Zero-range trimers of two identical ¹⁶⁸Er bosons and one ³⁹K atom

Two identical ¹⁶⁸Er bosons and one ³⁹K atom are at rest in the continuum, with orbital angular momentum L = 0. Units are such that ħ²/2m = 13/56 and 1. The ¹⁶⁸Er–³⁹K and ¹⁶⁸Er–¹⁶⁸Er pairs have zero-range s-wave forces, which act only while the third particle's wave number q is below Λ = 1. The scattering length is a₁ = −20, −100, −3000, ∞, 1000, 100 or 10 for the first, with a₂ = 200. Enclose the trimers' energies E = −B.

Bounds and ranges are rounded outwards (lower ends down, upper ends up), with λ and each entry of Schur's maximum rounded up. Percentage excesses come from the printed bounds.

Counting levels. Below the dimer threshold, the number of levels under −B equals the number of eigenvalues above 1 of the Skorniakov–Ter-Martirosian kernel K(q, q′) on 0 < q < Λ (Birman–Schwinger). With k = ħ²/2m, a pair ij and its spectator l have kinetic energy κp² + νq², where κ = kᵢ + kⱼ and ν = kₗ + kᵢkⱼ/κ, and d(q) is the pair's inverse scattering amplitude. Passing a particle k from a pair κ to a pair κ′ contributes w/(π sin φ) times the Legendre function Q₀(z) = artanh(1/z), where sin φ = k/√(κκ′) and w counts the exchanges:
¹⁶⁸Er–³⁹K has κ = 69/56 and ν ≈ 0.4205, so d₁(q) = √(0.3413q² + (56/69)B) − 1/a₁;
¹⁶⁸Er–¹⁶⁸Er has κ = 13/28 and ν = 125/112, so d₂(q) = √((125/52)q² + (28/13)B) − 1/a₂;
w = 1 and sin φ ≈ 0.8116 give K₁₁ ≈ 0.3922 Q₀[((69/56)q² + (69/56)q′² + B)/(2qq′)]/√(d₁(q) d₁(q′));
w = √2 and sin φ ≈ 0.3069 give K₁₂ ≈ 1.467 Q₀[((13/28)q² + (69/56)q′² + B)/((13/28)qq′)]/√(d₁(q) d₂(q′)).
K is symmetric, and its other blocks vanish. These decimals are rounded, and everything is calculated from the unrounded κ, ν and sin φ.

Scale invariance. At B = 1/a = 0 and without the cut-off, each block multiplies q^(is − 1/2) by 2w sinh(φs)/[s sin 2φ cosh(πs/2)], with q measured in units of √κ. At s = 0 these form the matrix [1.9970, 1.5103; 1.5103, 0], whose top eigenvalue is at most λ = 2.81. It falls to 1 at s₀ ∈ [1.16017, 1.16018], so when every a is infinite there is an Efimov tower, with energy ratios tending to exp(2π/s₀) ≈ 224.9. Since Q₀ is positive and falls as B grows, Schur's test rules out levels below −B if d(q) ≥ λq√(ν/κ) for all q < Λ. Take a₁ = 100, where the threshold is at B ≈ 0.0001232. The worst q is Λ, so B ≤ max of κ(λΛ√(ν/κ) + 1/a)² − νΛ², that is of 2.95 and 7.72.

Sharper tests. A trace of K² or K⁴ below 1 also excludes levels. For two-sided bounds, K is interpolated at n Gauss points on each of about 7 panels (more at shallower depths). Analyticity bounds the error in the Hilbert–Schmidt norm by a δ ∝ 3⁻ⁿ, and no eigenvalue moves by more. For the lowest level:
test | B ≥ | B ≤ | its excess over the best lower bound | time
Schur's test | – | 7.72 | 16080% | <0.01 s
tr K² < 1 | – | 0.0561 | 18% | 0.06 s
tr K⁴ < 1 | – | 0.047989 | 0.58% | 0.07 s
n = 7, δ ≈ 0.056 | 0.037 | 0.061 | 28% | 0.09 s
n = 10, δ ≈ 0.0021 | 0.0472 | 0.0482 | 1.0% | 0.1 s
n = 14, δ ≈ 2.6×10⁻⁵ | 0.047706 | 0.047718 | 0.013% | 0.1 s
n = 19, δ ≈ 1.1×10⁻⁷ | 0.04771195 | 0.04771208 | 0.00027% | 0.2 s
At that level K's largest eigenvalues in size are about 1.000, −0.279, 0.179, 0.039 and −0.034; all but the 1 are slack in the traces. The leading eigenvector is 78% ¹⁶⁸Er–³⁹K and 22% ¹⁶⁸Er–¹⁶⁸Er. As the depth below threshold shrinks, the three highest eigenvalues rise (uncertified; the trace runs over all, unrounded):
depth | first | second | third | tr K²
5 | 0.0274 | 0.00010 | 8.7×10⁻⁷ | 0.0008039
0.5 | 0.3035 | 0.0156 | 0.00134 | 0.09972
0.05 | 0.9847 | 0.1735 | 0.0375 | 1.078
0.005 | 1.617 | 0.5200 | 0.1699 | 3.130
0.0005 | 2.113 | 0.9584 | 0.4003 | 5.957
5×10⁻⁶ | 3.288 | 1.776 | 0.9008 | 15.60
5×10⁻⁸ | 4.033 | 1.987 | 1.041 | 22.22

The spectrum, with n = 19 (14 for the last column) and up to five levels. Depths are measured from the threshold.
a₁ | threshold B | depths of the levels | any other is shallower than
−20 | 1.161×10⁻⁵ | [0.02862, 0.02863] | 1×10⁻⁹
−100 | 1.161×10⁻⁵ | [0.04077, 0.04078]; [3.171×10⁻⁵, 3.172×10⁻⁵] | 1×10⁻⁹
−3000 | 1.161×10⁻⁵ | [0.04405, 0.04406]; [0.0001866, 0.0001867] | 1×10⁻⁹
∞ | 1.161×10⁻⁵ | [0.04416, 0.04417]; [0.0001945, 0.0001946] | 1×10⁻⁹
1000 | 1.161×10⁻⁵ | [0.04451, 0.04452]; [0.0002194, 0.0002195] | 1×10⁻⁹
100 | 0.0001232 | [0.04758, 0.04759]; [0.0004077, 0.0004078]; [5.670×10⁻⁷, 5.672×10⁻⁷] | 1×10⁻⁸
10 | 0.01232 | [0.07388, 0.07389]; [0.0003836, 0.0003837] | 1×10⁻⁶